Six spin-polarized electrons on Haldane's sphere at 2l = 9 with Coulomb repulsion in the n = 1 level

N = 6 spin-polarized electrons share the 10 orbitals of one Landau level on a sphere, a finite shell with l = 9/2. That is the value 2l = (3/2) N of the conjugate Laughlin ν = 2/3 state. With n_m the number of pairs of angular momentum 2l − m (m odd), and Haldane's pseudopotentials V_m as coefficients,
H = 0.5606 n₁ + 0.4653 n₃ + 0.3652 n₅ + 0.329 n₇ + 0.3166 n₉.
These are the rounded values for 1/r (in units of e²/εℓ) in the n = 1 Landau level, with r the chord in magnetic lengths ℓ and radius √(7/2). There is no neutralizing background. Bound the ground-state energy E.

Bounds are rounded outwards (lower ones down, upper ones up), and the certificate's constant down. Gaps come from the printed numbers, and the shares of the excess are rounded to sum to 100%.

The 5 numbers n_m ≥ 0 sum to 15. Spread evenly over the pair states they give 6.9425, the mean energy of all 210 states. The occupations 0011111100 of the L_z orbitals give E ≤ 6.7538. An unrestricted determinant (60 ms) gives E ≤ 6.7538. The best vector in 18 occupation states (9 ms) gives E ≤ 6.6733. Gaps to the best upper bound are given as shares of the 0.2692 gained below that mean.

Minimizing ⟨H⟩ over mean n_m, under conditions that every state obeys, bounds E from below. The rank-k density multipole has the square G_k = 6 + 2 Σ R_k(m) n_m ≥ 0, where the 6j symbol in R_k(m) = 10(−1)^m{9/2 9/2 9−m; 9/2 9/2 k} makes it a polynomial in x = (9 − m)(10 − m)/49.5 − 1: R₁ = x, R₂ = (99 x² + 2 x − 33)/64. The four holes form h_m = n_m − (1/5) w_m ≥ 0 pairs in a channel of w_m states, so n₁ ≥ 17/5, n₃ ≥ 13/5, n₅ ≥ 9/5 and so on.
With G₁ alone, the minimum 6.5827 has n₁ = 147/26 and n₅ = 243/26, where R₁ ≈ 0.455, −0.596 and G₁ = 0. Dually, with rounded multipliers, every V_m ≥ 0.4760 + 0.1860 R₁, and Σ R_k n_m ≥ −3, so E ≥ 15·0.4760 − 3·0.1860 ≥ 6.5820.
With G₁, …, G₄ alone, the minimum 6.6449 has n₁ ≈ 6.51, n₃ ≈ 0.0621, n₅ ≈ 6.12 and n₉ ≈ 2.30, where R₄ ≈ −0.434, 0.382, −0.408, 1.000 and G₁ = G₃ = G₄ = 0. Dually, again with rounded multipliers, every V_m ≥ 0.4852 + 0.1881 R₁ + 0.0019 R₃ + 0.0214 R₄, so E ≥ 15·0.4852 − 3·0.2114 ≥ 6.6438.
With G₁, …, G₅ alone, the minimum 6.6476 has n₁ ≈ 5.74, n₃ ≈ 1.27, n₅ ≈ 6.39 and n₉ ≈ 1.61, where R₅ ≈ −0.238, −0.121, 0.020, −1.000 and G₁ = G₄ = G₅ = 0.
With G₁, …, G₈ alone, the minimum 6.6537 has n₁ ≈ 6.41, n₃ ≈ 0.446, n₅ = 5.4, n₇ = 33/35 and n₉ = 1.8, where R₇ ≈ −0.021, −0.288, −0.258, 0.485, −1.000 and G₁ = G₃ = G₄ = G₇ = 0.
Each row gives the bound, and the multipole that its minimum violates most, both from unrounded n_m.
conditions | E ≥ | gap | worst multipole | time
G_k, k ≤ 1 | 6.5827 | 34% | G₄ = −6.5 | <1 ms
G_k, k ≤ 2 | 6.5827 | 34% | G₄ = −6.5 | <1 ms
G_k, k ≤ 3 | 6.5827 | 34% | G₄ = −6.5 | <1 ms
G_k, k ≤ 4 | 6.6449 | 11% | G₇ = −2.1 | <1 ms
G_k, k ≤ 5 | 6.6476 | 9.5% | G₇ = −1.5 | <1 ms
G_k, k ≤ 6 | 6.6476 | 9.5% | G₇ = −1.5 | <1 ms
G_k, k ≤ 8 | 6.6537 | 7.3% | all ≥ 0 | <1 ms
all G_k, holes | 6.6590 | 5.3% | all ≥ 0 | <1 ms
Onsager's choice, subtracting the potential's own multipole expansion, gives 6.0815 (gap 220%).

A rounded certificate for the full linear program subtracts
0.0932 G₁ + 0.0095 G₄ + 0.0022 h₃ + 0.0085 h₇
from H, leaving the constant −0.601980 and pair energies ≥ 0.484000. So E ≥ 15·0.484000 − 0.601980 ≥ 6.6580. The best trial state's excess of 0.0153 over that sits, by unrounded values, in G₄ (87%), h₃ (6%) and n₁ (3%), with the other 4% in smaller terms. The unrounded certificate, which isn't printed, proves the stronger 6.6590.

For cubic O, O†O + OO† has no three-body part, so it constrains the n_m too. Its positivity for O = a†a†a† (T1: 9 blocks up to 2×2, 20 ms) gives 6.6595 (gap 5.1%). Adding O = a†a†a (T2: 13 blocks up to 5×5, 50 ms) gives 6.6717 (gap 0.59%). In all, 6.6717 ≤ E ≤ 6.6733, with the lower bound from the run with T2, whose own certificate isn't printed.

The mean n_m at each optimum, and the structure factor from all the unrounded n_m (uncertified):
m | x | spread evenly | linear program | + T1, T2 | best trial
1 | 0.45 | 5.67 | 5.03 | 4.88 | 4.96
3 | −0.15 | 4.33 | 2.60 | 3.10 | 3.01
5 | −0.60 | 3.00 | 5.82 | 5.32 | 5.21
7 | −0.88 | 1.67 | 1.00 | 1.00 | 1.01
9 | −1.00 | 0.33 | 0.55 | 0.70 | 0.81
G_k/6 for k = 1, …, 9, linear program: 0, 0.70, 0.83, 0, 0.45, 1.25, 0.19, 0.20, 0.38.
+ T1, T2: 0.00, 0.68, 0.76, 0.20, 0.39, 1.17, 0.14, 0.31, 0.35.
Best trial: 0.00, 0.73, 0.69, 0.23, 0.35, 1.20, 0.12, 0.36, 0.32.

Adding ⟨H⟩ ≤ 6.6733 and extremizing each quantity proves that every ground state has 4.70 ≤ ⟨n₁⟩ ≤ 5.11, 2.80 ≤ ⟨n₃⟩ ≤ 3.39, 6.45 ≤ ⟨G₆⟩ ≤ 7.53 and G₁ ≤ 0.0175. As L(L + 1) = 24.75 G₁, its angular momentum is L = 0, out of a possible 12.